Local energies for Rydberg atoms with blockade on a square with a triangular roof

The bonds ⟨ij⟩ are 1–2, 1–4, 1–5, 2–3, 2–5, 3–4. Each atom is 0 or 1 (excited, at energy δ), and bonded atoms are never both excited. Each allowed flip has amplitude −g. Enclose the lowest eigenvalue E₀ for
  (a) g = 1 on sites 1, 2 and 2 elsewhere; δ = 2 on sites 3, 4 and −1 elsewhere
  (b) g = 2 on sites 3, 4 and 1 elsewhere; δ = 1 on site 5 and 0 elsewhere

Bounds are rounded outwards (lower ones down, upper ones up). Percentages come from the rounded numbers as printed.

(a) No off-diagonal element is positive, so by Perron–Frobenius some ground state is nonnegative and has every symmetry. Up to the site permutation (1 2)(3 4), the amplitudes (with their weights) are ψ₁ on 00000 (1), ψ₂ on 10000 (2), ψ₃ on 00100 (2), ψ₄ on 00001 (1), ψ₅ on 10100 (2), ψ₆ on 00101 (2). The weight w counts the configurations that share an amplitude. H is symmetric for the squared norm Σ wψ², and ⟨H⟩ = Σ wψ(Hψ)/Σ wψ². On the amplitudes, H acts as
  (Hψ)₁ = −2ψ₂ − 4ψ₃ − 2ψ₄
  (Hψ)₂ = −ψ₁ − ψ₂ − 2ψ₅
  (Hψ)₃ = −2ψ₁ + 2ψ₃ − ψ₅ − 2ψ₆
  (Hψ)₄ = −2ψ₁ − ψ₄ − 4ψ₆
  (Hψ)₅ = −2ψ₂ − ψ₃ + ψ₅
  (Hψ)₆ = −2ψ₃ − 2ψ₄ + ψ₆
The row sums are −8, −4, −3, −7, −2, −3, so E₀ ≥ −8 (Gershgorin).

For any positive ψ, the lowest level is a weighted average of the entry-by-entry ratios Hψ/ψ, as the overlap of ψ with that nonnegative ground state shows. So the least ratio is a lower bound (Barta), while ⟨H⟩ is an upper bound. ψ = (2, 1, 1, 2, 1, 1) gives Hψ = (−10, −5, −5, −10, −2, −5), with ratios −5, −5, −5, −5, −2, −5. The least gives E₀ ≥ −5, and ⟨H⟩ = (−20 − 10 − 10 − 20 − 4 − 10)/(4 + 2 + 2 + 4 + 2 + 2) = −37/8 = −4.625.

ψ = (19, 7, 9, 20, 4, 10) gives Hψ = (−90, −34, −44, −98, −19, −48), with ratios of about −4.74, −4.86, −4.89, −4.9, −4.75, −4.8. The least gives E₀ ≥ −49/10 = −4.9, and ⟨H⟩ = (−1710 − 476 − 792 − 1960 − 152 − 960)/(361 + 98 + 162 + 400 + 32 + 200) = −6050/1253 ≤ −4.8284.

ψ = (81, 30, 39, 88, 17, 44) gives Hψ = (−392, −145, −189, −426, −82, −210), with ratios of about −4.84, −4.83, −4.85, −4.84, −4.82, −4.77. The least gives E₀ ≥ −63/13 ≥ −4.8462, and ⟨H⟩ = (−31752 − 8700 − 14742 − 37488 − 2788 − 18480)/(6561 + 1800 + 3042 + 7744 + 578 + 3872) ≤ −4.8290.

Hence −4.8462 ≤ E₀ ≤ −4.8290, a gap of 0.45% of the trial energy's depth below the best unsymmetrized configuration (at −1). Numerically (uncertified) E₀ ≈ −4.8291, so the lower bound has over 99% of the slack.

(b) Now
  (Hψ)₁ = −2ψ₂ − 4ψ₃ − ψ₄
  (Hψ)₂ = −ψ₁ − 2ψ₅
  (Hψ)₃ = −2ψ₁ − ψ₅ − ψ₆
  (Hψ)₄ = −ψ₁ + ψ₄ − 4ψ₆
  (Hψ)₅ = −2ψ₂ − ψ₃
  (Hψ)₆ = −ψ₃ − 2ψ₄ + ψ₆
The row sums are −7, −3, −4, −4, −3, −2, so E₀ ≥ −7.

ψ = (6, 3, 4, 3, 3, 2) gives Hψ = (−25, −12, −17, −11, −10, −8), with ratios of about −4.17, −4, −4.25, −3.67, −3.33, −4. The least gives E₀ ≥ −17/4 = −4.25, and ⟨H⟩ = (−150 − 72 − 136 − 33 − 60 − 32)/(36 + 18 + 32 + 9 + 18 + 8) = −483/121 ≤ −3.9917.

ψ = (18, 8, 12, 9, 7, 6) gives Hψ = (−73, −32, −49, −33, −28, −24), with ratios of about −4.06, −4, −4.08, −3.67, −4, −4. The least gives E₀ ≥ −49/12 ≥ −4.0834, and ⟨H⟩ = (−1314 − 512 − 1176 − 297 − 392 − 288)/(324 + 128 + 288 + 81 + 98 + 72) = −3979/991 ≤ −4.0151.

ψ = (88, 39, 59, 40, 34, 28) gives Hψ = (−354, −156, −238, −160, −137, −111), with ratios of about −4.02, −4, −4.03, −4, −4.03, −3.96. The least gives E₀ ≥ −238/59 ≥ −4.0339, and ⟨H⟩ = (−31152 − 12168 − 28084 − 6400 − 9316 − 6216)/(7744 + 3042 + 6962 + 1600 + 2312 + 1568) ≤ −4.0182.

Hence −4.0339 ≤ E₀ ≤ −4.0182, a gap of 0.39% of the trial energy's depth below the best unsymmetrized configuration (at 0). Numerically E₀ ≈ −4.0184, so the lower bound has 99% of the slack.